Onsager's bound for 42 line charges in a round harmonic trap

42 classical line charges (or point vortices) move in a plane: 30 of kind A (charge q = 2, stiffness s = 1) and 12 of kind B (charge q = 1, stiffness s = 8). A pair at distance r has the energy −qq′ ln r, and the trap gives each particle qsρ²/2, where ρ is its distance from the centre. Enclose the lowest energy E₀.

Bounds are rounded outwards (lower ones down, upper ones up). Percentage gaps come from the printed bounds.

Onsager's idea is to smear each charge over a disc of radius a. By Newton's theorem that can only lower the repulsions, and it adds the self-energy q²(1/8 − ½ ln a). The result is a charged fluid, whose energy is convex in its density, so it can't lie below the fluid's equilibrium.

The fluid. A layer that encloses the charge y balances at ρ² = y/s, and adds (y/2)(1 − ln(y/s)) per unit charge, whose integral is y²(3/8 − ¼ ln(y/s)). Stiffer kinds lie inside, with empty gaps between them.
kind | y | ρ | energy
B | 0 to 12 | 0 to 1.225 | 39.403
A | 12 to 72 | 3.464 to 8.485 | −3563.103
The total is −3523.700.

Smearing also raises a particle's trap energy by (1/4)qsa². The two costs are least at a² = q/s, when the disc has the fluid's density, and then total q²(3/8 − ½ ln a). The table uses the unrounded a.
kind | a | cost each | cost in all
A | 1.4142 | 0.80685 | 24.206
B | 0.3536 | 0.89486 | 10.738
Subtracting 34.944 gives E₀ ≥ −3558.644.

The best of 300 numerical descents gives −3558.644 ≤ E₀ ≤ −3557.987. Its particles lie at these ρ:
kind | fluid | crystal | 2a | median distance to the nearest particle of any kind
A | 3.46–8.49 | 12 at 4.79–4.80, 18 at 7.26–7.31 | 2.83 | 2.52
B | 0.00–1.22 | 3 at 0.36, 9 at 0.90–0.95 | 0.71 | 0.62

Overlapping discs account for 13.6% of the gap (uncertified, from unrounded values): 48 AA pairs within 2.83, the closest at 2.48 (12.1%) and 18 BB pairs within 0.71, the closest at 0.62 (1.5%). The rest is the smeared crystal's energy above the fluid's. Relative to Σq² = 132, the gap is 0.50%. Other shapes, each at its best size, do no better:
smearing | lower bound | gap
hollow rings | −3565.02 | 5.3%
Gaussian clouds | −3561.20 | 2.4%
discs of one radius, 0.92 | −3578.8 | 16%